Frustrating spins 1/2 on a 12-site fragment of the face-centred cubic lattice

All 12 sites have spin s = 1/2. H = Σ J Sᵢ·Sⱼ over 21 bonds:
J = 1 on 1–2, 1–4, 1–6, 2–5, 3–8, 5–6, 5–10, 7–8, 7–12, 8–11, 9–12, 11–12
J = −1 on 1–5, 2–6, 6–7, 7–11, 8–12
J = x on 3–7, 4–6, 6–10, 7–9
As x rises from 0, bound the first point x* at which the ground state's total spin changes.

Bounds are rounded outwards (lower ones down, upper ones up), and the intercepts and slopes of the states' lines are rounded up. Percentages come from the printed bounds.

Write H = A + xB. For x ≤ 0, Lieb–Mattis applies to the sublattices {1,5,8,12} and {2,3,4,6,7,9,10,11}, of spins 4×1/2 = 2 and 8×1/2 = 4, so S = 2. Let E be the lowest energy with S = 2, and F that of the other 6 sectors. Certified diagonalization (<0.1 s) gives, at x = 0:
S | multiplets | energy ≥ | slope ⟨B⟩ ≤
0 | 132 | −5.715 | 0.763
1 | 297 | −5.817 | 0.821
2 | 275 | −5.963 | 0.938
3 | 154 | −4.476 | 0.912
4 | 54 | −2.884 | 0.904
5 | 11 | −0.617 | 0.934
The one sector left out has energy ≥ 1.749.

Split B into solvable pieces, with S(…) summing spins:
  S₆·S(4,10) ≥ −(1/2)×(1 + 1) = −1; likewise S₇·S(3,9)
So B ≥ −2×1 = −2. By Weyl, F ≥ −5.817 − 2x while E's state at x = 0 gives E ≤ −5.962 + 0.938x, so x* ≥ 0.145/2.938 ≥ 0.0493.

E and F are concave, so they lie above their chords and below their states' lines ⟨A⟩ + x⟨B⟩. The spin holds while one of E's lines is under F's chords, and has changed once one of F's lines is under E's chords. A coarse scan first finds the spin changed at x = 1, so start there.
x = 1: E ≥ −5.248 with line −4.848 − 0.399x, and F ≥ −5.575 (S = 0) with line −4.022 − 1.552x.
  −5.962 + 0.938x minus F's chord is −0.145 at 0 and 0.551 at 1, so x* ≥ 1×0.145/0.696 ≥ 0.20.
  −4.022 − 1.552x minus E's chord is 1.941 at 0 and −0.326 at 1, so x* ≤ 1×1.941/2.267 ≤ 0.86.
x = 0.5: E ≥ −5.508 with line −5.939 + 0.865x, and F ≥ −5.448 (S = 1) with line −5.757 + 0.622x.
  [0, 0.5] is safe: at worst, at 0.5, −5.506 < −5.448.
  −5.939 + 0.865x minus F's chord is −0.0585 at 0.5 and 0.501 at 1, so x* ≥ 0.5 + 0.5×0.0585/0.5595 ≥ 0.55.
  −4.022 − 1.552x minus E's chord is 0.71 at 0.5 and −0.326 at 1, so x* ≤ 0.5 + 0.5×0.71/1.036 ≤ 0.85.
x = 0.7: E ≥ −5.345 with line −5.86 + 0.737x, and F ≥ −5.338 (S = 1) with line −5.661 + 0.462x.
  [0.5, 0.7] is safe: at worst, at 0.7, −5.344 < −5.338.
  −5.86 + 0.737x minus F's chord is −0.0061 at 0.7 and 0.452 at 1, so x* ≥ 0.7 + 0.3×0.0061/0.4581 ≥ 0.70.
  −4.022 − 1.552x minus E's chord is 0.2366 at 0.7 and −0.326 at 1, so x* ≤ 0.7 + 0.3×0.2366/0.5626 ≤ 0.83.
x = 0.8: E ≥ −5.279 with line −5.73 + 0.566x, and F ≥ −5.348 (S = 0) with line −4.996 − 0.439x.
  −5.86 + 0.737x minus F's chord is −0.0061 at 0.7 and 0.0776 at 0.8, so x* ≥ 0.7 + 0.1×0.0061/0.0837 ≥ 0.707.
  −5.661 + 0.462x minus E's chord is 0.0074 at 0.7 and −0.0124 at 0.8, so x* ≤ 0.7 + 0.1×0.0074/0.0198 ≤ 0.738.
x = 0.72: E ≥ −5.3302 with line −5.8426 + 0.7118x, and F ≥ −5.3332 (S = 0) with line −5.352 + 0.0263x.
  −5.8426 + 0.7118x minus F's chord is −0.00634 at 0.7 and 0.003096 at 0.72, so x* ≥ 0.7 + 0.02×0.00634/0.009436 ≥ 0.7134.
  −5.352 + 0.0263x minus E's chord is 0.01141 at 0.7 and −0.002864 at 0.72, so x* ≤ 0.7 + 0.02×0.01141/0.014274 ≤ 0.7160.
x = 0.715: E ≥ −5.3337 with line −5.8472 + 0.7184x, and F ≥ −5.3333 (S = 0) with line −5.3656 + 0.0452x.
  [0.7, 0.715] is safe: at worst, at 0.715, −5.3336 < −5.3333.
  −5.8426 + 0.7118x minus F's chord is −0.000363 at 0.715 and 0.003096 at 0.72, so x* ≥ 0.715 + 0.005×0.000363/0.003459 ≥ 0.7155.
  −5.3656 + 0.0452x minus E's chord is 0.000418 at 0.715 and −0.002856 at 0.72, so x* ≤ 0.715 + 0.005×0.000418/0.003274 ≤ 0.7157.

So 0.7155 ≤ x* ≤ 0.7157. The width is 0.028% of the lower end, and Weyl's bound reached 6.9% of that end. To first order in x, S = 1 would cross at (−5.817 + 5.963)/(0.938 − 0.821) ≈ 1.25. Classical spins start to cant near 0.571. Further diagonalization finds a ground state with S = 0 at x = 0.718, 1, 1.5, 2, 3, 5 and 10.